Searching for the best lower bound from a fixed number of operators: 8 electrons in 6 orbitals of hypofluorous acid

Hypofluorous acid (FHO, SMILES OF). Bond lengths in Å: O–F 1.39; O–H 0.97. We keep 8 electrons in 6 localized RHF/6-31G* orbitals, and freeze the other 10. Filled in the mean field: 1 = σ(O–H), 2 = σ(O–F), 3 = sp(O), 4 = p(F). Empty: 5 = σ*(O–F), 6 = σ*(O–H).

Let a_p and b_p remove an up and a down electron from orbital p, and E_pq = a_p†a_q + b_p†b_q. Then H = Σ h_pq E_pq + ½ Σ (pq|rs) (E_pq E_rs − δ_qr E_ps) is defined by these rounded integrals, with h_pq = h_qp and (pq|rs) = (qp|rs) = (rs|pq). Any others are set to zero. That can drop small repulsion integrals, apart from their mean field, which we add to h. With that and the rounding, this H is only a model of the active space. Energies are in millihartree.
h11 = −4703, h22 = −5084, h33 = −4659, h44 = −4211, h55 = −4367, h66 = −3168, h12 = −252, h13 = −319, h15 = −116, h16 = −687, h23 = −254, h25 = −109, h26 = 45, h35 = −177, h36 = 35, h56 = 4
(11|11) = 875, (11|22) = 504, (11|33) = 583, (11|44) = 324, (11|55) = 555, (11|66) = 709, (22|22) = 802, (22|33) = 528, (22|44) = 674, (22|55) = 731, (22|66) = 427, (33|33) = 909, (33|44) = 330, (33|55) = 608, (33|66) = 511, (44|44) = 926, (44|55) = 611, (44|66) = 291, (55|55) = 736, (55|66) = 467, (66|66) = 664
(12|12) = 26, (13|13) = 23, (15|15) = 36, (16|16) = 178, (23|23) = 34, (24|24) = 39, (25|25) = 238, (26|26) = 12, (35|35) = 66, (36|36) = 38, (45|45) = 27, (56|56) = 19
(11|12) = 9, (11|13) = 32, (11|15) = 12, (11|16) = 104, (11|23) = −7, (11|25) = 154, (11|26) = 19, (11|35) = −25, (11|36) = 52, (11|56) = −2, (22|12) = 43, (22|13) = 2, (22|15) = 41, (22|16) = 105, (22|23) = 39, (22|25) = −68, (22|26) = −5, (22|35) = 70, (22|36) = −18, (22|56) = 9, (33|12) = −11, (33|13) = 8, (33|15) = −25, (33|16) = 165, (33|23) = 8, (33|25) = 182, (33|26) = −27, (33|35) = −15, (33|36) = −54, (33|56) = −44, (44|12) = 22, (44|13) = −5, (44|15) = 28, (44|16) = 36, (44|23) = 8, (44|25) = −227, (44|26) = −14, (44|35) = 56, (44|36) = −11, (44|56) = 12, (55|12) = 28, (55|13) = 14, (55|15) = 26, (55|16) = 136, (55|23) = 25, (55|26) = −8, (55|35) = 46, (55|36) = −14, (66|12) = −2, (66|13) = 10, (66|15) = 3, (66|16) = 14, (66|25) = 117, (66|26) = 17, (66|35) = −15, (66|36) = 44, (66|56) = −6
(12|13) = −7, (12|15) = 29, (12|16) = 14, (12|23) = 11, (12|25) = 5, (12|26) = 11, (12|35) = 17, (12|36) = −4, (12|56) = 17, (13|15) = −11, (13|16) = 26, (13|23) = −14, (13|25) = 12, (13|26) = −3, (13|35) = −21, (13|36) = 19, (13|56) = −5, (15|16) = 6, (15|23) = 14, (15|26) = 15, (15|35) = 23, (15|36) = −4, (15|56) = 22, (16|23) = 3, (16|25) = 66, (16|26) = −11, (16|36) = −17, (16|56) = −7, (23|25) = 18, (23|35) = 44, (23|36) = −18, (23|56) = 4, (24|34) = −2, (24|45) = −30, (25|26) = 7, (25|35) = −12, (25|36) = −2, (25|56) = −10, (26|35) = 2, (26|36) = 6, (26|56) = 13, (34|45) = 2, (35|36) = −25, (35|56) = 8

E₀ is the lowest energy of this finite-basis H for 8 electrons with total spin 0. ⟨H⟩ is linear in the moments γ_pq = ⟨E_pq⟩ and Γ(pq|rs) = ⟨E_pq E_rs⟩ − δ_qr γ_ps, the spin-free one- and two-electron reduced density matrices (RDMs). As H is real, we can take the state to be real, with γ_pq = γ_qp and Γ(pq|rs) = Γ(rs|pq) = Γ(qp|sr). Minimizing ⟨H⟩ over all values of the moments that meet a chosen set of necessary conditions is a semidefinite program, and gives a lower bound (the variational 2-RDM method, or bootstrap).

Our operators are the excitations E_pq, the triplet excitations M_pq = √6 b_p†a_q, the singlet pairs S_pq = b_q a_p + b_p a_q, the triplet pairs T_pq = √6 a_q a_p, the hole pairs S† and T†, and c_p = √2 a_p and c†. The square roots only clear fractions. Averaging a state over all directions of its spin leaves γ and Γ unchanged, so we always do so, for trial states too. Then γ and Γ determine the averages of our operators' products. Normal ordering gives
⟨E_pq†E_rs⟩ = δ_pr γ_qs + Γ(qp|rs)
⟨M_pq†M_rs⟩ = 3δ_pr γ_qs − Γ(qp|rs) − 2Γ(qs|rp)
⟨S_pq†S_rs⟩ = Γ(pr|qs) + Γ(ps|qr)
⟨c_p†c_q⟩ = γ_pq
For holes, add 2δ_pq w_rs + 2δ_rs w_pq − δ_ps w_rq − δ_rq w_ps to each Γ(pq|rs), where w = δ − γ.

The N-representability conditions that we impose are:
- Sum rules, two for the number of electrons and one for the total spin: Σ γ_pp = 8, Σ_r Γ(pq|rr) = 7γ_pq and Σ_r Γ(pr|rq) = −2γ_pq.
- Box bounds: 0 ≤ γ_pp ≤ 2, 0 ≤ Γ(pp|qq) ≤ 4, and any other γ is within ±1 and Γ within ±2.
- ⟨A†A⟩ ≥ 0 for each single operator A above.
- The square O†O has ⟨O†O⟩ ≥ 0 for every real combination O of the operators in a chosen basis, so that their moment matrix ⟨A†B⟩ is positive semidefinite. It has a block for each type of operator, and the constant 1 counts as type E. Complete blocks give the P (S, T), Q (S†, T†) and G (E, M) conditions.

This H is small enough to diagonalize, so we do that first. To make a trial state, we take the main kets of the exact lowest state, and optimize and round their amplitudes. This trial state, which we don't normalize, gives an upper bound. In its kets, pq creates the singlet pair a_p†b_q† + a_q†b_p†, and pp creates a_p†b_p†.
ψ = 500|11 22 33 44⟩ − 76|11 33 44 55⟩ − 44|22 33 44 66⟩ − 18|11 22 44 55⟩ − 15|11 23 44 55⟩ − 14|16 25 33 44⟩ − 12|13 22 44 66⟩ − 10|11 22 44 66⟩ − 9|11 22 33 55⟩ + 7|11 22 44 56⟩ + 7|11 25 33 44⟩ + 7|33 44 55 66⟩ − 6|15 26 33 44⟩ − 6|22 33 44 55⟩ − 5|12 33 44 66⟩ − 5|16 22 33 44⟩ − 4|12 33 44 55⟩ + 3|11 22 36 44⟩ + 3|13 22 44 55⟩ + 2|11 25 36 44⟩ − 2|11 33 44 56⟩ + 2|13 44 55 66⟩ + 2|16 33 44 55⟩ − 2|25 33 44 66⟩
Its energy is U ≈ −22338.152, and its correlation energy, counted from its first ket, is 64. The orbitals hold 1.98, 1.95, 1.99, 2.00, 0.06 and 0.02 electrons. By the gap we mean U minus the lower bound, and by a gain or loss a rise or fall of the lower bound. We also solve with complete blocks beforehand, and use that bound and E₀ to judge our progress and decide when to stop.

We start with the operators that come nearest to annihilating ψ, those whose ⟨A†A⟩ in ψ is under 0.5 times its average over all states with this number and spin:
Block E: all but the constant, E11, E22, E33, E44, E51, E52, E53, E54, E61, E62, E63 and E64
Block M: all but M51, M52, M53, M54, M61, M62, M63 and M64
Block S: S15, S16, S25, S26, S35, S36, S45, S46, S55, S56, S66
Block S†: all but S55†, S56† and S66†
Block T: all but T12, T13, T14, T23, T24 and T34
Block T†: all but T56†
Block c: c5, c6
Block c†: all but c5† and c6†
The bound is then −24258.

We may add 11 operators, and want the smallest gap. We first choose them greedily. At each step we look for single operators or small groups that would rule out the current minimizer, and shortlist them, mainly by cheap estimates that use ψ. We try each candidate by solving again, and keep the one that raises the bound most per operator. Those that we show or work through are picked afterwards: the winner, and a sample that favours large gains and violations. Choices are made before rounding, and ties or very near ties are broken arbitrarily. Gains, losses and computed bounds follow from the rounded gaps, so a very small gain or loss shows as zero. Moments, matrix entries, weights and other diagnostics are each rounded from unrounded values, so they can disagree in the last digits, or show as zero when small. Numbers are computed in floating point unless they are called proved. Proved bounds are rounded outwards, and the windows between them come from the printed numbers, as do percentages. By the minimizer we mean the optimal moments, taken near their analytic centre if they aren't unique.

The dual solution is a certificate: it writes ⟨H⟩ as the bound plus nonnegative terms, such as weighted squares. A term's slack is its value in ψ, so the slacks add up to the gap and show where the bound, or ψ, falls short. In a tight certificate, an operator's square can therefore have a large weight only if the operator nearly annihilates ψ. A certificate's split into squares isn't unique, so squares that we quote in different places can come from different splits.

Step 1. The gap is 1920. We try 28 candidates, and show 11.
Terms with most slack, taking at most one from each block: 238(2 + Γ(25|25)) has 406; 178(2 + Γ(16|16)) has 325.
(a) The minimizer has Γ(16|25) = −2 (−0.09 in ψ; coefficient 132 in ⟨H⟩, counting every term with this moment), Γ(15|26) = −2 (0.01 in ψ; coefficient 30 in ⟨H⟩), γ22 = 2, γ55 = 0, Γ(11|55) = 0, Γ(15|51) = 0, Γ(22|66) = 0 and Γ(26|62) = 0. For O = M15 − 0.6 M62,
⟨O†O⟩ = [3γ55 − 2Γ(11|55) − Γ(15|51)] + 0.36[3γ22 − 2Γ(22|66) − Γ(26|62)] + 1.2[Γ(15|26) + 2Γ(16|25)] = 0.00 + 2.16 − 7.20 = −5.04, against 1.9 in ψ.
Adding M62 would constrain Γ(16|25), Γ(15|26), Γ(16|26), Γ(25|26) and 4 more, whose box-bound terms have slack 253 + 60 + 44 + 28 + 64 = 449. It gains 359.
(b) The minimizer has Γ(15|16) = −2 (0.00 in ψ; coefficient 12 in ⟨H⟩), Γ(16|16) = −2 (−0.17 in ψ; coefficient 178 in ⟨H⟩), γ11 = 2, γ56 = 0, γ66 = 0, Γ(15|61) = 0 and Γ(16|61) = 0. For O = E15 + E16 + E61,
⟨O†O⟩ = [γ55 + Γ(15|51)] + [γ66 + Γ(16|61)] + [γ11 + Γ(16|61)] + 2[γ56 + Γ(15|61)] + 2Γ(15|16) + 2Γ(16|16) = 0.00 + 0.00 + 2.00 + 0.00 − 4.00 − 4.00 = −6.00, against 1.7 in ψ.
Adding E61 would constrain Γ(16|16), Γ(16|25), Γ(16|36), Γ(16|26) and Γ(15|16), whose box-bound terms have slack 325 + 253 + 66 + 44 + 24 = 712. It gains 712.
(c) The minimizer has Γ(15|35) = −2 (−0.01 in ψ; coefficient 46 in ⟨H⟩) and Γ(15|15) = −2 (−0.02 in ψ; coefficient 36 in ⟨H⟩). For A = S11†, B = S13† and C = S55†,
⟨A†A⟩ = 4 − 4γ11 + 2Γ(11|11) = 0
⟨A†B⟩ = −2γ13 + 2Γ(11|13) = 0, ⟨B†B⟩ = 2 − γ11 − γ33 + Γ(11|33) + Γ(13|31) = 0
⟨A†C⟩ = 2Γ(15|15) = −4, ⟨B†C⟩ = 2Γ(15|35) = −4, ⟨C†C⟩ = 4 − 4γ55 + 2Γ(55|55) = 4
So O = A + B + C has ⟨O†O⟩ = −12, against 3.8 in ψ.
Adding S55† would constrain Γ(25|25), Γ(35|35), Γ(15|35), Γ(15|15) and 2 more, whose box-bound terms have slack 406 + 127 + 91 + 71 + 100 = 795. It gains 837.
Gains from other candidates: E22, E61 and E63 → 937; E54 → 58; M52 → 610; M61 → 569; S11 → 425; S22 → 442; S56† → 281; S66† → 573.
We keep S55†, which puts a singlet pair into σ*(O–F). To see why S22† and S55† go together, note that S22†|11 33 44 55⟩ = S55†|11 22 33 44⟩. These kets have amplitudes −76 and 500 in ψ, so they cancel in S22† + 0.15 S55†. Its square averages to 0.00025 in ψ, against 0.090 for S22† alone. The new certificate has S55† in the square of S22† + 0.28 S33† + 0.19 S13† + 0.18 S55† + …, with weight 330, and its cross terms with S55† supply all of the coefficient 238 of Γ(25|25) in ⟨H⟩.

Step 2. The gap is 1083. We try 29 candidates, and show 11.
Terms with most slack: 178(2 + Γ(16|16)) has 325; 132(2 + Γ(16|25)) has 253.
(a) The minimizer has γ16 = 1.00 (−0.02 in ψ; coefficient −1374 in ⟨H⟩), γ36 = −1.00 (0.01 in ψ; coefficient 70 in ⟨H⟩), γ11 = 2.00, γ13 = 0.00, γ33 = 1.99 and γ66 = 0.01. For O = c6 − 0.4 c1 + 0.4 c3,
⟨O†O⟩ = γ66 + 0.16γ11 + 0.16γ33 − 0.8γ16 + 0.8γ36 − 0.32γ13 = 0.01 + 0.32 + 0.32 − 0.80 − 0.80 + 0.00 = −0.95, against 0.68 in ψ.
Adding c1 and c3 gains 4, and separately they gain 2 and 2.
(b) The minimizer has Γ(16|26) = 2 (0.02 in ψ; coefficient −22 in ⟨H⟩), Γ(16|36) = 2 (0.05 in ψ; coefficient −34 in ⟨H⟩), Γ(16|61) = −0.01, Γ(26|62) = 0.00, Γ(26|63) = 0.00 and Γ(36|63) = −0.01. For O = E26 + E36 − E61,
⟨O†O⟩ = [γ66 + Γ(26|62)] + [γ66 + Γ(36|63)] + [γ11 + Γ(16|61)] + 2Γ(26|63) − 2Γ(16|26) − 2Γ(16|36) = 0.01 + 0.00 + 1.99 + 0.00 − 4.00 − 4.00 = −6.00, against 1.9 in ψ.
Adding E61 would constrain Γ(16|16), Γ(16|25), Γ(16|36), Γ(16|26) and Γ(15|16), whose box-bound terms have slack 325 + 253 + 66 + 44 + 24 = 712. It gains 680.
Gains from other candidates: the constant → 4; E44, E61 and E63 → 897; M53 → 112; M61 → 552; M62 → 351; S11, S13 and S22 → 462; S12 → 160; S66† → 565; T56† → 20.
We keep E61, which moves an electron from σ(O–H) to σ*(O–H).

Step 3. The gap is 403. We try 26 candidates, and show 13.
Slack in each block or other part of the certificate, leaving out any that rounds to zero: box bounds 341, E 43, M 4, S 3, S† 11, T† 1.
Terms with most slack: 50(2 − Γ(35|36)) has 99; 38(2 + Γ(36|36)) has 75; 30(2 + Γ(15|26)) has 60.
(a) The minimizer has Γ(15|36) = 2 (0.00 in ψ; coefficient −8 in ⟨H⟩), Γ(35|36) = 2 (0.03 in ψ; coefficient −50 in ⟨H⟩), γ33 = 1.98, γ55 = 0.11, Γ(15|51) = −0.10, Γ(15|53) = 0.00, Γ(35|53) = −0.10 and Γ(36|63) = −0.03. For O = E15 + E35 − E63,
⟨O†O⟩ = [γ55 + Γ(15|51)] + [γ55 + Γ(35|53)] + [γ33 + Γ(36|63)] + 2Γ(15|53) − 2Γ(15|36) − 2Γ(35|36) = 0.01 + 0.01 + 1.95 + 0.00 − 4.00 − 4.00 = −6.03, against 1.9 in ψ.
Adding E63 would constrain Γ(35|36), Γ(36|36), Γ(26|36), Γ(15|36) and Γ(25|36), whose box-bound terms have slack 99 + 75 + 24 + 16 + 8 = 222. It gains 217.
(b) The minimizer has Γ(36|36) = −2 (−0.04 in ψ; coefficient 38 in ⟨H⟩), γ66 = 0.04, Γ(33|33) = 1.97 and Γ(66|66) = 0.00. For O = S33† + 0.6 S66†,
⟨O†O⟩ = [4 − 4γ33 + 2Γ(33|33)] + 0.36[4 − 4γ66 + 2Γ(66|66)] + 2.4Γ(36|36) = 0.02 + 1.38 − 4.80 = −3.40, against 1.3 in ψ.
Adding S66† would constrain Γ(36|36), Γ(26|36) and Γ(26|26), whose box-bound terms have slack 75 + 24 + 24 = 123. It gains 133.
(c) The minimizer has Γ(26|36) = −2 (0.00 in ψ; coefficient 12 in ⟨H⟩) and Γ(36|36) = −2 (−0.04 in ψ; coefficient 38 in ⟨H⟩). For A = M26, B = M36 and C = M63,
⟨A†A⟩ = 3γ66 − 2Γ(22|66) − Γ(26|62) = 0.03
⟨A†B⟩ = −2Γ(23|66) − Γ(26|63) = −0.01, ⟨B†B⟩ = 3γ66 − 2Γ(33|66) − Γ(36|63) = 0.01
⟨A†C⟩ = −3Γ(26|36) = 6, ⟨B†C⟩ = −3Γ(36|36) = 6, ⟨C†C⟩ = 3γ33 − 2Γ(33|66) − Γ(36|63) = 5.85
So O = A + B − C has ⟨O†O⟩ = −18, against 5.7 in ψ.
Adding M63 would constrain Γ(35|36), Γ(36|36), Γ(26|36), Γ(15|36) and 2 more, whose box-bound terms have slack 99 + 75 + 24 + 16 + 16 = 230. It gains 214.
Gains from other candidates: E51 → 73; E51, E52 and E53 → 246; E52 → 70; E62 → 140; M51 → 84; M61 → 78; M62 → 147; S23 → 24; S33 → 165; S56† → 214.
We keep E63, which moves an electron from sp(O) to σ*(O–H).

Step 4. The gap is 186.1. We try 25 candidates, and show 11.
Terms with most slack: 30(2 + Γ(15|26)) has 60; the square of E16 + 0.96 E25 + 0.39 E61 − 0.17 E26 + … with weight 185 has 39.
(a) The minimizer has Γ(25|26) = −2 (−0.01 in ψ; coefficient 14 in ⟨H⟩), γ22 = 1.90, γ55 = 0.12, γ66 = 0.04, Γ(22|22) = 1.89, Γ(55|66) = 0.04 and Γ(56|65) = 0.00. For O = S22† + 0.8 S56†,
⟨O†O⟩ = [4 − 4γ22 + 2Γ(22|22)] + 0.64[2 − γ55 − γ66 + Γ(55|66) + Γ(56|65)] + 3.2Γ(25|26) = 0.18 + 1.20 − 6.40 = −5.02, against 1.3 in ψ.
Adding S56† would constrain Γ(15|26), Γ(25|26) and Γ(26|35), whose box-bound terms have slack 60 + 28 + 8 = 96. It gains 110.2.
(b) The minimizer has Γ(26|26) = −2 (0.00 in ψ; coefficient 12 in ⟨H⟩), Γ(22|66) = 0.06 and Γ(26|62) = −0.03. For O = M26 − 0.6 M62,
⟨O†O⟩ = [3γ66 − 2Γ(22|66) − Γ(26|62)] + 0.36[3γ22 − 2Γ(22|66) − Γ(26|62)] + 3.6Γ(26|26) = 0.03 + 2.02 − 7.20 = −5.15, against 2.1 in ψ.
Adding M62 would constrain Γ(15|26), Γ(25|26), Γ(26|26) and Γ(26|35), whose box-bound terms have slack 60 + 28 + 24 + 8 = 120. It gains 128.2.
(c) The minimizer has Γ(22|55) = 0.04 and Γ(25|52) = −0.02. For O = M26 − 0.6 M52,
⟨O†O⟩ = [3γ66 − 2Γ(22|66) − Γ(26|62)] + 0.36[3γ22 − 2Γ(22|55) − Γ(25|52)] + 3.6Γ(25|26) = 0.03 + 2.03 − 7.20 = −5.14, against 2.1 in ψ.
Adding M52 would constrain Γ(15|26), Γ(25|26) and Γ(26|35), whose box-bound terms have slack 60 + 28 + 8 = 96. It gains 100.2.
Gains from other candidates: E52 → 60.9; E53 → 13.7; E62 → 115.4; S12 → 64.4; S22 → 54.0; S23 → 7.3; T12 and T23 → 33.6; T23 → 5.8.
We keep M62, which moves an electron from σ(O–F) to σ*(O–H) and flips its spin.

If a square averages to −v at the minimizer, forcing it up to zero should raise the bound by about kv²/2, where k is its stiffness. A new operator often gains more than that, since it allows other squares too. One extra solve gives the stiffness of every square: 1/k = gᵀ(∇²Φ)⁻¹g, where g is the gradient of that average with respect to the independent moments, and Φ = −μ Σ log det is the interior-point solver's barrier, summed over the blocks and scalar inequalities, at the central path's point with μ = gap/200. These estimates can be a poor guide, so we leave them out at steps where box bounds account for much of the gap.

Step 5. The gap is 57.9. We try 26 candidates, and show 7.
Slack by part: E 33, M 13, S 2, S† 9, T† 1.
Terms with most slack: the square of E16 + 0.42 E25 + 0.27 E61 + 0.16 E31 + … with weight 317 has 25; the square of M15 + 0.21 M13 + 0.2 M32 + 0.19 M23 + … with weight 111 has 8.
The off-diagonal moments that lower the minimizer's energy most, relative to ψ, are Γ(16|16) = −0.40 (−0.17 in ψ; coefficient 178 in ⟨H⟩), Γ(16|33) = −0.13 (−0.04 in ψ; coefficient 330 in ⟨H⟩) and Γ(25|44) = 0.11 (0.05 in ψ; coefficient −454 in ⟨H⟩).
add | lowest eigenvector of the enlarged matrix | eigenvalue −v | eigenvector's square in ψ | k | kv²/2 | gain
E52 | 0.7 E25 + 0.6 E16 + 0.2 E52 + 0.2 E61 + … | −0.095 | 0.052 | 2300 | 10 | 11.2
M51 | 0.7 M26 + 0.5 M15 − 0.4 M56 − 0.1 M51 + … | −0.093 | 0.11 | 630 | 2.7 | 4.7
M52, M61 | 0.7 M16 + 0.5 M25 − 0.3 M36 − 0.2 M61 + … | −0.46 | 0.18 | 23 | 2.4 | 12.7
M52, M61, M63 | 0.7 M16 + 0.5 M25 − 0.4 M36 − 0.2 M61 + … | −0.54 | 0.23 | 16 | 2.3 | 16.8
M61 | 0.9 M16 + 0.3 M25 − 0.2 M36 − 0.2 M61 + … | −0.27 | 0.14 | 87 | 3.2 | 9.5
S22 | 0.7 S55 − 0.6 S25 + 0.3 S66 + 0.2 S22 + … | −0.062 | 0.024 | 470 | 0.9 | 2.3
S66† | 0.9 S11† + 0.3 S33† + 0.2 S66† − 0.2 S13† + … | −0.19 | 0.082 | 460 | 8.3 | 11.8
We keep S66†, which puts a singlet pair into σ*(O–H). Note that S11†|22 33 44 66⟩ = S66†|11 22 33 44⟩. These kets have amplitudes −44 and 500 in ψ, so they cancel in S11† + 0.088 S66†. Its square averages to 0.00073 in ψ, against 0.031 for S11† alone. The new certificate has S66† in the square of S11† + 0.23 S33† − 0.17 S12† + 0.15 S66† + …, with weight 160, and its cross terms with S66† supply 99 of the coefficient 178 of Γ(16|16) in ⟨H⟩.

Step 6. The gap is 46.1. We try 28 candidates.
As a check, we then solve for each operator not yet in block E, with these gains: the constant → 0.3; E11 → 0.2; E22 → 0.4; E33 → 0.3; E44 → 0.3; E51 → 0.8; E52 → 16.3; E53 → 5.6; E54 → 0.0; E62 → 0.4; E64 → 0.0.
And for each not yet in block M: M51 → 3.5; M52 → 2.8; M53 → 5.0; M54 → 0.0; M61 → 1.2; M63 → 3.9; M64 → 0.0.
And for each not yet in block S: S11 → 1.9; S12 → 0.5; S13 → 0.0; S14 → 0.0; S22 → 1.7; S23 → 0.2; S24 → 0.0; S33 → 0.4; S34 → 0.0; S44 → 0.0.
And for each not yet in block S†: S56† → 9.0.
And for each not yet in block T†: T56† → 0.7.
The best of these is also the best of our candidates. We keep E52, which moves an electron from σ(O–F) to σ*(O–F). Note that E25|11 33 44 55⟩ = E52|11 22 33 44⟩. These kets have amplitudes −76 and 500 in ψ, so they cancel in E25 + 0.15 E52. Its square averages to 0.0067 in ψ, against 0.051 for E25 alone. The new certificate has E52 in the square of E25 + 0.38 E16 − 0.22 E31 + 0.18 E52 + …, with weight 250, and its cross terms with E52 supply 92 of the coefficient 238 of Γ(25|25) in ⟨H⟩.

In tables, O combines the new operators, and perhaps some already in the basis, so that its square has a negative average at the minimizer.

Steps 7 to 9, showing only what we keep:
step | gap | add | O | ⟨O†O⟩ | in ψ | gain
7 | 29.80 | S56† | S12† + 0.3 S56† | −0.24 | 0.13 | 17.68
8 | 12.12 | E11, E22 | E66 − 0.8 E55 + 0.7 E11 − 0.7 E22 | −0.046 | 0.015 | 4.72
9 | 7.40 | M52, M61 | M16 + 0.9 M25 − 0.2 M52 − 0.1 M61 | −0.083 | 0.024 | 1.44

With 11 operators added, the bound is −22344.11 and the gap is 5.96.

Later choices can make earlier ones redundant, so we next try swaps. We take out each of the added operators in turn, try up to 20 likely others in its place, and list the best of them. For up to seven rounds we make the best swap, unless it gains very little. After the first round, a table may show only the best swap and a random sample of the others.

Swap 1. The gap is 5.96.
Off the diagonal, the energy is lowered most by Γ(16|16) = −0.192 (−0.174 in ψ; coefficient 178 in ⟨H⟩), Γ(16|33) = −0.048 (−0.039 in ψ; coefficient 330 in ⟨H⟩), γ35 = 0.008 (0.001 in ψ; coefficient −354 in ⟨H⟩) and γ23 = 0.014 (0.010 in ψ; coefficient −508 in ⟨H⟩).
take out | gap without it | put in | gap then
E11 | 10.35 | 1 | 7.71
E22 | 10.66 | 1 | 6.63
E52 | 31.8 | E53 | 30.7
E61 | 22.19 | M53 | 21.76
E63 | 7.25 | E53 | 6.43
M52 | 7.15 | E53 | 6.45
M61 | 7.00 | E53 | 6.13
M62 | 6.17 | E53 | 5.35
S55† | 353 | M53 | 135.9
S56† | 12.17 | E53 | 7.63
S66† | 11.81 | M63 | 10.24
Without M62, the minimizer has Γ(25|52) = −0.009 (−0.004 in ψ; coefficient 238 in ⟨H⟩) and Γ(25|25) = −0.302 (−0.295 in ψ; coefficient 238 in ⟨H⟩). For A = E25, B = E52, C = E61 and D = E53,
⟨A†A⟩ = γ55 + Γ(25|52) = 0.0531
⟨A†B⟩ = Γ(25|25) = −0.3018, ⟨B†B⟩ = γ22 + Γ(25|52) = 1.939
⟨A†C⟩ = Γ(16|25) = −0.101, ⟨B†C⟩ = Γ(16|52) = 0.025, ⟨C†C⟩ = γ11 + Γ(16|61) = 1.98
⟨A†D⟩ = Γ(25|35) = 0.075, ⟨B†D⟩ = γ23 + Γ(25|53) = 0.000, ⟨C†D⟩ = Γ(16|53) = −0.01, ⟨D†D⟩ = γ33 + Γ(35|53) = 1.94
So O = A + 0.15B + 0.05C − 0.04D has ⟨O†O⟩ = −0.0014, against 0.0019 in ψ.
We swap M62 for E53.

Swap 2. The gap is 5.35.
Slack by part: E 2.5, M 1.3, S† 1.1, T† 0.5.
Terms with most slack: the square of E66 − 0.91 E22 + 0.9 E11 − 0.82 E16 + … with weight 63 has 1.0; the square of S11† + 0.82 S33† + 0.47 S22† + 0.34 S44† + … with weight 97 has 0.6.
take out | gap without it | put in | gap then
E11 | 9.63 | 1 | 7.08
E22 | 9.94 | 1 | 5.75
E52 | 31.5 | T56† | 30.6
E53 | 6.17 | E33 | 5.74
E61 | 21.85 | E51 | 21.26
E63 | 6.61 | E33 | 6.16
M52 | 6.60 | E33 | 6.14
M61 | 6.27 | S11 | 5.83
S55† | 139.0 | E51 | 70.8
S56† | 8.06 | M53 | 6.83
S66† | 34.0 | E62 | 10.36
These swaps would gain very little, if anything, so we stop.

A greedy search favours the blocks that it has already opened. So for each block that lacks more than 6 operators at the start, we also try filling it first, and using the others only once it stops gaining. In both stages we undo any last steps that gain little per operator. These are the operators picked, with the gap after each:
Block E first: E52 → 1164; E61 → 700; E53 → 382; E51 → 242.0; E63 → 143.3; E54 → 93.5; E62 → 67.9; E11 and E22 → 60.8; E33 and E44 → 56.6.
Block M first: M52 → 1310; M61 → 842; M51 → 500; M53 → 266.3; M63 → 165.2; M54 → 117.6; M62 → 81.3; E52 → 46.5; S55† → 30.0; E61 → 14.55; S66† → 11.67.
Block S first: S22 → 1478; S11 → 1074; S33 → 780; S12 → 618; S13 → 460; S23 → 388; S44 → 335; E52 → 84.2; E61 → 42.3; S55† → 22.30; S56† → 15.05.
We also try a beam search, with a tighter shortlist. It extends each basis by only its most promising candidates, and keeps the best four such bases of each size, counting those with equal gaps as one. It picks these, with the gap after each: S55† → 1083; E61 → 403; S56† → 189.3; S66† → 54.8; E52 → 13.23; E63 → 12.16; E11 and E22 → 7.49; E53 → 6.84; M52 and M61 → 5.35.

We can also work downwards, by completing blocks and then repeatedly dropping the new operators that the certificate needs least, until few enough are left:
blocks completed | new operators | gap with them all | left after pruning | gap
all | 47 | 2.855 | 1, E11, E33, E52, E53, E61, E63, S11, S55†, S56†, S66† | 6.12
We also try completing block E, but even that doesn't beat the greedy choice, so we don't prune it.

The best choice that we kept is E11, E22, E52, E53, E61, E63, M52, M61, S55†, S56† and S66†, with a gap of 5.35 against the greedy 5.96. It has 10 operators in common with the greedy choice.

Completing every block, which gives all of P, Q and G, would leave a gap of 2.855. Adding the T1 and T2 conditions as well, ⟨O†O + OO†⟩ ≥ 0 for every cubic O, would leave 0.514.

The sum-of-squares certificate for the conditions that we chose, rounded to rational numbers and verified in exact arithmetic, proves E₀ ≥ −22343.50. These are some of its main squares:
weight | operator | slack
397 | E25 + 0.21 E16 + 0.16 E52 + 0.11 E35 + … | 0.3
378 | E16 − 0.17 E66 + 0.13 E55 − 0.11 E26 + … | 0.4
216 | S33† + 0.4 S13† − 0.26 S12† − 0.17 S36† + … | 0.3
145 | S11† + 0.16 S23† + 0.14 S36† + 0.12 S22† + … | 0.3
67 | M25 − 0.53 M33 − 0.51 M11 + 0.24 M35 + … | 0.3
66 | E66 + 0.97 E11 − 0.97 E22 − 0.91 E12 + … | 0.8
Since E25 puts an electron into the nearly full σ(O–F), it nearly annihilates ψ, and its square averages to only 0.051 there.

With the trial state, we have proved −22343.50 ≤ E₀ ≤ −22338.15, a window of 5.35, or 8.4% of ψ's correlation energy. Our earlier diagonalization gave E₀ ≈ −22338.64, so the lower bound is off by 4.86 and the upper by 0.49.